8 repelling beads joined by 7 springs into a star with arms of 1, 1, 1, 1, 1 and 2 springs

Classical beads a to h move in three dimensions. Each of the springs ab, bc, bd, be, bf, bg, gh has the energy r²/2, and each of the 28 pairs of beads adds 1/r, r being their distance. Springs can cross. Enclose the lowest energy E₀.

Bounds are rounded outwards (lower ones down, upper ones up), the best c down, and energies in other dimensions up. Unless stated otherwise, gaps come from the printed bounds.

For any w > 0, 1/r ≥ m(w) − wr²/2 with m = (3/2)w^(1/3), and equality at w = 1/r³. Giving each pair a weight w leaves Σ m(w) plus a quadratic form in the positions, with the matrix Ω = L − L(w), where L is the springs' graph Laplacian and L(w) that of the weights. So Ω ⪰ 0 proves E₀ ≥ Σ m(w).

Equal weights. The degrees are 1, 6, 1, 1, 1, 1, 2, 1, and det(λ − L) = λ(λ − 1)⁴(λ³ − 10λ² + 22λ − 8). Its lowest nonzero root, 0.4525, must cover the eigenvalue 8w of L(w), so w = 0.05656 (rounded down) and E₀ ≥ 16.12.

Paths. There are 7, 16, 5 pairs at graph distances D = 1, 2, 3. Try w = c/D³. By Cauchy–Schwarz a pair's r² is at most D times the sum of r² along a shortest path, so it loads each spring there by c/D², shared equally among such paths. The loads, divided by c, are
bg: 1 + 6/4 + 5/9 = 3.0556
ab bc bd be bf: 1 + 5/4 + 1/9 = 2.3611
gh: 1 + 1/4 + 5/9 = 1.8056
Loads up to 1 keep Ω ⪰ 0, so c ≈ 0.3273. The unrounded c gives m ≈ 1.0337, 0.5169, 0.3446 and E₀ ≥ 17.22. Testing Ω directly allows c = 0.4558, for 19.23.

Free weights. E is convex in the Gram matrix of the beads, so its minimum in 7 dimensions is easy to find, and its unrounded distances give the best w, here rounded down.
pairs | D | r | w | m | r in 3D
ab bc bd be bf | 1 | 1.386 | 0.375 | 1.0817 | 1.39–1.42
bg | 1 | 1.620 | 0.235 | 0.9257 | 1.64
gh | 1 | 1.203 | 0.574 | 1.2466 | 1.21
ac ad ae af cd ce cf de df ef | 2 | 2.118 | 0.105 | 0.7077 | 1.92–2.77
ag cg dg eg fg | 2 | 2.387 | 0.0734 | 0.6280 | 2.21–3.05
bh | 2 | 2.823 | 0.0444 | 0.5312 | 2.85
ah ch dh eh fh | 3 | 3.450 | 0.0243 | 0.4345 | 3.25–4.26
Ω has the diagonal 0.107, 3.846, 0.107, 0.107, 0.107, 0.107, 0.824, 0.26, and exact elimination finds only the positive pivots 0.107, 0.205, 0.004, 0.003, 0.003, 0.003, 0.004. So E₀ ≥ 20.50. Weights of 14 digits (<0.01 s) give 20.51, and with the best of 150 descents in 3D,
20.51 ≤ E₀ ≤ 20.76.

Relative to the upper bound, the gap is 22% with equal weights, 17% with paths, 7.4% with the best c and 1.2% with free weights. The relaxed optimum spans 5 dimensions (numerically), with Σx² = 10.3, 2.24, 2.24, 2.24, 2.24 along its principal axes. The trial has Σx² = 11.9, 3.83, 3.83. Of the gap, from unrounded values, under 0.1% is the quadratic form Ω, and the tangents lose over 99.9%, led by the rows of ac (65.3%), ag (23.1%) and ah (11.3%). The best energies found in 1D (25.94) and in 2D (21.50) obey the same bound.